Ground-space overlaps and the gap of a 5-state chain with a matrix-product ground state

On an infinite chain with the states |0⟩, |1⟩, |2⟩, |3⟩, |4⟩, Ω has amplitudes ⋯A(s₁)A(s₂)⋯, where
A(0) = [[0,1,0], [0,0,−2], [−1,0,0]]
A(1) = [[0,1,0], [0,0,−1], [1,0,0]]
A(2) = [[2,0,0], [0,−1,0], [0,0,2]]
A(3) = [[0,0,2], [−1,0,0], [0,−1,0]]
A(4) = [[0,0,1], [2,0,0], [0,2,0]]
In H = Σhᵢ, each h projects 2 adjacent sites on the kernel of their density matrix in Ω. Bound the bulk gap Δ.

All bounds are rounded outwards (lower ones down, upper ones up). Percentages come from the printed bounds.

The entries of A(s₁)A(s₂) give the 2-site states that occur in Ω:
(1,1): −|03⟩ + 2|04⟩ − |13⟩ + 2|14⟩ + 4|22⟩ − 2|30⟩ + 2|31⟩ − |40⟩ + |41⟩
(1,2): −|02⟩ − |12⟩ + 2|20⟩ + 2|21⟩ − 2|33⟩ + 4|34⟩ − |43⟩ + 2|44⟩
(1,3): −2|00⟩ − |01⟩ − 2|10⟩ − |11⟩ + 4|23⟩ + 2|24⟩ + 4|32⟩ + 2|42⟩
(2,1): 2|00⟩ − 2|01⟩ + |10⟩ − |11⟩ + |23⟩ − 2|24⟩ − 2|32⟩ + 4|42⟩
(2,2): 2|03⟩ − 4|04⟩ + |13⟩ − 2|14⟩ + |22⟩ − |30⟩ − |31⟩ + 2|40⟩ + 2|41⟩
(2,3): −4|02⟩ − 2|12⟩ + 2|20⟩ + |21⟩ − 2|33⟩ − |34⟩ + 4|43⟩ + 2|44⟩
(3,1): −2|02⟩ + 2|12⟩ − 2|20⟩ + 2|21⟩ + |33⟩ − 2|34⟩ − 2|43⟩ + 4|44⟩
(3,2): −|00⟩ − |01⟩ + |10⟩ + |11⟩ − 2|23⟩ + 4|24⟩ + |32⟩ − 2|42⟩
(3,3): −2|03⟩ − |04⟩ + 2|13⟩ + |14⟩ + 4|22⟩ + 2|30⟩ + |31⟩ − 4|40⟩ − 2|41⟩
They span 9 of 25 dimensions. Products of length 2 span all 3×3 matrices and 3 sites have exactly 9 zero-energy states. So on any longer stretch those differ only by their end indices, and Ω is the infinite chain's only one.

Lower bounds. Let εₘ be the least nonzero level of m consecutive terms with open ends. Terms more than 1 apart commute, so their products are ≥ 0, and ‖h‖ ≤ 1. Squaring the block and adding its translates, as Knabe did, then gives Δ ≥ (mεₘ − 1)/(m − 1), which no length below makes positive. A semidefinite program also finds a γ for which H² − γH splits into positive m-term pieces and positive distant products, so Δ ≥ γ.
m | largest matrix | εₘ ≥ | unknowns in the program | γ | seconds
2 | 42 | 0.1503 | 51 | fails (≈ −0.49) | 0.05
3 | 209 | 0.1469 | 2301 | 0.0950 | 5

The transfer map E(X) = ΣA(s)XA(s)ᵀ is [[4,2,5], [5,1,5], [2,5,4]] on X₁₁,X₂₂,X₃₃ and [[−2,−3,0], [5,−2,1], [0,0,4]] on X₁₂,X₂₃,X₃₁ (likewise transposed). From (x + 1)²(x − 4)²(x − 11)(x² + 4x + 19)² = 0 its top eigenvalue is λ = 11, with left eigenvector L = diag(15, 13, 20) and right R = diag(1, 1, 1). The next in modulus is 4.36e^(±0.65πi), so the correlation length is 1.08.

Inner products of n-site ground states are entries of Eⁿ, here block by block:
E²: [[36,35,50], [35,36,50], [41,29,51]]; [[−11,12,−3], [−20,−11,2], [0,0,16]]
E³: [[419,357,555], [420,356,555], [411,366,554]]; [[82,9,0], [−15,82,−3], [0,0,64]]
They fix δ = ‖G_XY G_YZ − G_XYZ‖, where G projects on the zero-energy states of adjacent stretches X, Y, Z. Following Fannes, Nachtergaele and Werner, cover the chain by blocks XY of m terms, s = |X| = |Z| sites apart. Each is at least εₘ(1 − G), and those projectors add up to an operator with gap at least 1 − 2δ. Averaging over the s placements gives Δ ≥ (s/m)εₘ(1 − 2δ):
2+1+2 sites: δ ≤ 0.678, no bound
2+2+2 sites: δ ≤ 0.253, Δ ≥ (2/3)·0.1469·0.494 ≥ 0.0483
Nachtergaele's martingale method instead sorts an excitation by the leftmost site Z at which it leaves the ground space. If YZ has n sites and m terms, X is infinite and δ√n < 1, then Δ ≥ εₘ(1 − δ√n)²/m:
∞+2+1 sites: δ ≤ 0.279, δ√3 ≤ 0.484, Δ ≥ 0.1503·0.516²/2 ≥ 0.0200
∞+3+1 sites: δ ≤ 0.0935, δ√4 ≤ 0.187, Δ ≥ 0.1469·0.813²/3 ≥ 0.0323

One site has density matrix [[29,7,0,0,0], [7,16,0,0,0], [0,0,51,0,0], [0,0,0,31,−12], [0,0,0,−12,49]]/176. A single mode Σₓe^(ikx)(Oₓ − ⟨O⟩)Ω is orthogonal to Ω, so Δ is at most its energy f/S, where f and S are the Fourier sums over all x of ⟨O₀†HOₓ⟩ and of the connected Cₓ = ⟨O₀†Oₓ⟩. Cₓ and S come from unrounded values. The 9 best distinct bounds from the |s⟩⟨t|, with k the best multiple of π/2 or π/3 for each O:
O | ⟨O⟩ | C₀, C₁, C₂ | f | k | S | Δ ≤
|2⟩⟨0| | 0 | 29/176, −9/968, 0.0120 | 0.1417 − 0.008974 cos k | π | 0.1995 | 0.756
|2⟩⟨1| | 0 | 1/11, 1/242, 0.00897 | 0.08227 + 0.0009185 cos k | 0 | 0.1220 | 0.682
|2⟩⟨2| | 51/176 | 0.206, 0.0147, −0.00362 | 0.2533 − 0.04257 cos k | 0 | 0.2289 | 0.921
|2⟩⟨3| | 0 | 31/176, 29/968, 0.0202 | 0.1495 + 0.02402 cos k | 0 | 0.2892 | 0.600
|2⟩⟨4| | 0 | 49/176, −17/484, 0.0371 | 0.259 − 0.00223 cos k | π | 601/1440 | 0.626
|4⟩⟨0| | 0 | 29/176, −9/968, −73/5324 | 0.1432 − 0.001319 cos k | π/2 | 0.1918 | 0.747
|4⟩⟨1| | 0 | 1/11, −31/2904, −43/5808 | 0.07825 − 0.009856 cos k | π/2 | 0.1047 | 0.748
|4⟩⟨2| | 0 | 51/176, −17/484, 0.0371 | 0.2544 + 0.001199 cos k | π | 0.4287 | 0.591
|4⟩⟨3| | −3/44 | 83/484, −59/5808, −0.00753 | 0.1609 + 0.004482 cos k | 2π/3 | 0.1923 | 0.826
Optimizing a plane wave of one tensor that replaces the A's on 1, 2, 3 sites (36, 180, 900 parameters, 7 s) gives Δ ≤ 0.199, 0.168, 0.166 at k = 31π/48.

So 0.0950 ≤ Δ ≤ 0.166, a width of 43% of the upper bound. Overlapping blocks reach 29% of the upper bound, and the martingale method 19%.